Confining the equilibrium size of ²Σg⁺ in three electrons on charges 1, 3/2 and 1 (line)

Three electrons move in the continuum around fixed point charges: X(1), X(2) and X(3) lie on a line in that order, with spacing R. In atomic units Ĥ = h₁ + h₂ + h₃ + 1/r₁₂ + 1/r₁₃ + 1/r₂₃ + C/R, with h = −∇²/2 − 1/r_X(1) − (3/2)/r_X(2) − 1/r_X(3). Here C/R is the centres' exact repulsion, so C is 2·(3/2)/1 + 1/2 = 3.5. The point group is D∞h, of whose rotations about the z axis only multiples of 45° are used to sort the states. E(R) is the lowest level in ²Σg⁺ (totally symmetric). Where is its minimum, with the shape held fixed?

Bounds are rounded outwards (lower ones down, upper ones up), and each chord's constant term comes from its rounded slope. Gaps and percentages come from the printed numbers, and the gaps are rounded up.

At each size, h is replaced by certified lower bounds on its levels, and 1/r₁₂ by the smaller (Q r₁₂ Q)⁻¹ on a set Q of orbital pairs. That is Bazley's lower bound on E, and it also gives a ρ below the next level. A normalized ψ of K correlated Gaussians gives the upper bound λ, with residual r = (Ĥ − λ)ψ. For a shift c that makes Ĥ + c positive, (Ĥ − E)(Ĥ − ρ)/(Ĥ + c) ≥ 0. This weighted form of Temple's inequality puts E within the gap μ(ρ + c)/(ρ − λ) of λ, for a certified μ ≥ ⟨r|(Ĥ + c)⁻¹|r⟩, rounded up far enough to cover the rounding of λ. An uncertified scan with a small basis locates the well and guides the choice of sizes. At R = 2.95, where ρ = −2.039 and c = 9.714:

K | λ | weighted gap
16 | −2.144 | 0.0244·7.675/0.105 ≤ 1.784
32 | −2.154 | 0.00820·7.675/0.115 ≤ 0.548
64 | −2.157 | 0.00231·7.675/0.118 ≤ 0.151
128 | −2.1586 | 0.000552·7.675/0.1196 ≤ 0.0355
256 | −2.15887 | 0.000123·7.675/0.11987 ≤ 0.00788

The well's lowest upper bound is U = −2.15887, at R = 2.95. Other sizes, each with its own c, can do with fewer Gaussians where they lie well above that:

R | Bazley | ρ | K | λ | weighted gap | best lower bound L | seconds
0.6 | −0.8946 | −0.870 | 16 | −0.825 | no bound | −0.8946 | 14
1.2 | −2.0027 | −2.004 | 64 | −1.958 | no bound | −2.0027 | 23
1.7 | −2.1125 | −2.088 | 64 | −2.071 | no bound | −2.1125 | 23
2.1 | −2.1611 | −2.048 | 256 | −2.1244 | 0.000211·7.486/0.0764 ≤ 0.0207 | −2.1451 | 200
2.22 | −2.1704 | −2.042 | 256 | −2.1353 | 0.000202·7.582/0.0933 ≤ 0.0165 | −2.1518 | 190
2.35 | −2.1779 | −2.035 | 256 | −2.1443 | 0.000178·7.676/0.1093 ≤ 0.0126 | −2.1569 | 190
2.95 | −2.1963 | −2.039 | 256 | −2.15887 | 0.000123·7.675/0.11987 ≤ 0.00788 | −2.16675 | 220
3.9 | −2.1655 | −2.086 | 256 | −2.14429 | 6.37×10⁻⁵·7.917/0.05829 ≤ 0.00866 | −2.15295 | 190
4.35 | −2.1536 | −2.097 | 256 | −2.13660 | 3.98×10⁻⁵·7.999/0.03960 ≤ 0.00804 | −2.14464 | 180
5 | −2.1370 | −2.099 | 256 | −2.12994 | 2.10×10⁻⁵·7.801/0.03094 ≤ 0.00530 | −2.13524 | 200
6 | −2.1287 | −2.093 | 16 | −2.1245 | 0.00284·7.924/0.0315 ≤ 0.7145 | −2.1287 | 18
7.3 | −2.1446 | −2.100 | 256 | −2.125504 | 2.10×10⁻⁶·8.321/0.025504 ≤ 0.000686 | −2.126190 | 190
9 | −2.1264 | −2.068 | 16 | −2.1238 | 0.00291·8.444/0.0558 ≤ 0.4404 | −2.1264 | 17
11 | −2.1313 | −2.061 | 64 | −2.12507 | 2.69×10⁻⁵·8.521/0.06407 ≤ 0.00358 | −2.12865 | 29
13.5 | −2.1268 | −2.049 | 16 | −2.1237 | 0.00289·8.592/0.0747 ≤ 0.3325 | −2.1268 | 16

Scaling lengths by R turns R²Ĥ into a kinetic energy plus R times a fixed potential, so R²E is concave and lies above its chords. Between sizes a and b, R²(E − U) is therefore at least its own chord less |U|(R − a)(b − R). Give each size with L > U the reach w = R√((L − U)/|U|), rounded down. By Cauchy–Schwarz, E stays above U between two sizes whose reaches add up to more than the step between them:

R | L − U | w | w + next w, against the step
0.6 | 1.26427 | 0.459 | 0.781 > 0.6
1.2 | 0.15617 | 0.322 | 0.571 > 0.5
1.7 | 0.04637 | 0.249 | 0.416 > 0.4
2.1 | 0.01377 | 0.167 | 0.294 > 0.12
2.22 | 0.00707 | 0.127 | 0.1979 > 0.13
2.35 | 0.00197 | 0.0709 | —
2.95 | −0.00788 | no reach | —
3.9 | 0.00592 | 0.204 | 0.557 > 0.45
4.35 | 0.01423 | 0.353 | 0.876 > 0.65
5 | 0.02363 | 0.523 | 1.232 > 1
6 | 0.03017 | 0.709 | 1.607 > 1.3
7.3 | 0.032680 | 0.898 | 1.998 > 1.7
9 | 0.03247 | 1.1 | 2.4 > 2
11 | 0.03022 | 1.3 | 2.94 > 2.5
13.5 | 0.03207 | 1.64 | —

For small R, uniting the centres and dropping the electrons' repulsion (1s² 2s, charge 7/2) gives E ≥ −13.78125 + 3.5/R, which is at least −2.12 up to R = 0.3. Its reach there is 0.0402, and 0.4992 > 0.3 joins it to R = 0.6. Over R ≤ 13.5, then, E is lowest between R = 2.35 and 3.9 (±25%), which proves a local minimum. The chords there, rounded down to R²E ≥ 15.28845 − 11.57444R and 24.27669 − 14.62130R, keep E above −2.1907 and −2.2016, so that minimum is in [−2.2016, −2.15887]. Reaching R = 7.3 from there costs at least 0.032680. The minimum is between 0.03387 and 0.0766 below separated centres with one 1s electron on a charge 3/2, one 1s electron on a charge 1 and one 1s electron on another charge 1 (−9/8 − 1/2 − 1/2 = −2.125), a depth known to ±39%. Other ways of breaking up, or of changing shape, may lie lower. Bazley's bounds alone first exceed U at R = 1.7 and 4.35, going outwards.